Is there a gap in a qubit chain with the moves 001 ↔ 100 and 011 ↔ 101?

Each site of an infinite chain has the states |0⟩, |1⟩, and H = Σhᵢ, where hᵢ acts on 3 consecutive sites as P₁ + 3P₂, with orthogonal projectors on
P₁: 2|001⟩ − 3|100⟩
P₂: 3|011⟩ − |101⟩
Bound Δ, the infimum of the positive spectrum over all finite defects and domain walls between zero-energy states.

All bounds are rounded outwards (lower ones down, upper ones up). The percentage width comes from the printed bounds, as does the percentage after “at least”, which is rounded down.

The moves conserve the count N(1). Up to period 3, the repeating patterns on which no term acts are 0 and 1.

Upper bounds. H maps a finite defect in such patterns only to other shapes and positions of it, and any positive level among these is at least Δ (z is the Bloch phase per step, tried at ±1). A search of hundreds of defects for low levels gave these examples:
- …111 0 111… only hops, in steps of 1. On it 10H = 30 − 9z − 9z⁻¹. At z = 1 this is 6/5.
- …000 1 000… only hops, in steps of 2. On it 13H = 13 − 6z − 6z⁻¹. At z = 1 this is 1/13.

On 4 sites, h₁+h₂ splits the strings on which it acts into connected classes:
0001 0100 (and 1 more with this spectrum): [[4,−6], [−6,9]]/13, eigenvalues 0, 1
0011 0101 1001 1100: [[391,−117,−60,0], [−117,39,0,0], [−60,0,130,−60], [0,0,−60,90]]/130, characteristic polynomial x(845x³ − 4225x² + 5033x − 1293), eigenvalues 0, 0.355, 1.28, 3.37
0110 1010: [[27,−9], [−9,3]]/10, eigenvalues 0, 3
0111 1011 1101: [[27,−9,0], [−9,30,−9], [0,−9,3]]/10, eigenvalues 0, 21/10, 39/10

On 5 sites, h₁+h₂+h₃ has these lowest classes:
00001 00100 10000: [[4,−6,0], [−6,13,−6], [0,−6,9]]/13, eigenvalues 0, 7/13, 19/13
00010 01000: [[4,−6], [−6,9]]/13, eigenvalues 0, 1
00011 00101 01001 01100 10001 10100: [[391,−117,−60,0,0,0], [−117,79,0,0,−60,0], [−60,0,130,−60,0,0], [0,0,−60,441,0,−117], [0,−60,0,0,130,−60], [0,0,0,−117,−60,129]]/130, characteristic polynomial x(13x − 7)(13x − 19)(169x³ − 1352x² + 3175x − 1812), eigenvalues 0, 7/13, 0.839, 19/13, 3.38, …
00110 01010 10010 11000: [[391,−117,−60,0], [−117,39,0,0], [−60,0,130,−60], [0,0,−60,90]]/130, characteristic polynomial x(845x³ − 4225x² + 5033x − 1293), eigenvalues 0, 0.355, 1.28, 3.37
00111 01011 01101 10011 10101 11001 11100: [[391,−117,0,−60,0,0,0], [−117,390,−117,0,0,0,0], [0,−117,390,0,−117,0,0], [−60,0,0,481,−117,−60,0], [0,0,−117,−117,78,0,0], [0,0,0,−60,0,130,−60], [0,0,0,0,0,−60,90]]/130, eigenvalues 0.0375, 0.353, 1.29, 1.85, …
01111 10111 11011 11101: [[27,−9,0,0], [−9,30,−9,0], [0,−9,30,−9], [0,0,−9,3]]/10, characteristic polynomial x(x − 3)(50x² − 300x + 369), eigenvalues 0, (30 − 9√2)/10, 3, (30 + 9√2)/10

Lower bounds. Let εₘ be the least nonzero level of m consecutive terms with open ends. Terms more than 2 apart commute, so their products are ≥ 0, and ‖h‖ ≤ 3. Squaring the block and adding its translates, as Knabe did, then gives Δ ≥ (mεₘ − 2² × 3)/(m − 2), which no length below makes positive. More flexibly, a semidefinite program makes Σᵢⱼhᵢhⱼ/(m − |i − j|) − γΣhᵢ/m + Y⊗1 − 1⊗Y ≥ 0 on the block, where Y acts on the excited states of m − 1 terms, within each class of strings that they connect. Over all translates Y cancels and only distant products are missing, so H² ≥ γH and Δ ≥ γ.
m | largest matrix | εₘ ≥ | in the class of | unknowns in Y | γ | seconds
3 | 7 | 0.0374 | 00111 | 12 | fails (≈ −0.61) | 0.03
4 | 13 | 0.0374 | 001110 | 62 | fails (≈ −0.55) | 0.05
5 | 24 | 0.0326 | 0000111 | 258 | 0.0705 | 0.2
6 | 46 | 0.0326 | 00001110 | 982 | 0.0769230 | 0.6
7 | 86 | 0.0279 | 000000111 | – | not run | 0.03
8 | 166 | 0.0277 | 0000000111 | – | not run | 0.07
9 | 314 | 0.0255 | 00000000111 | – | not run | 0.4

What mattered at m = 6. Each version of that inequality is limited by a worst block state (uncertified), whose products at distance 0, 1, … add up to about the best γ, in units of its energy. With Y = 0 it has 1, 6, 8, 45, 19, 21% of its energy on successive terms, whereas Y forces equal shares.
version | % of its energy in the leading parts of h | products by distance | γ
Y = 0 | P₁: 63, P₂: 37 | 1.732, −0.619, −1.802, 0.024, 0.094, 0.001 | none
no products beyond distance 2 | P₁: 89, P₂: 11 | 1.224, −0.185, −1.059 | none
full | P₁: 100 | 1.0000, ≈0, −0.9231, ≈0, ≈0, ≈0 | 0.0769230

So 0.0769230 ≤ Δ ≤ 1/13, a width of under 0.001% of the upper bound. The level ε₉ ≤ 0.0256, with 1, <1, 2, 2, 10, 9, 42, 18, 16% of its energy on successive terms, lies at least 66% below Δ: the ends put it inside the bulk gap.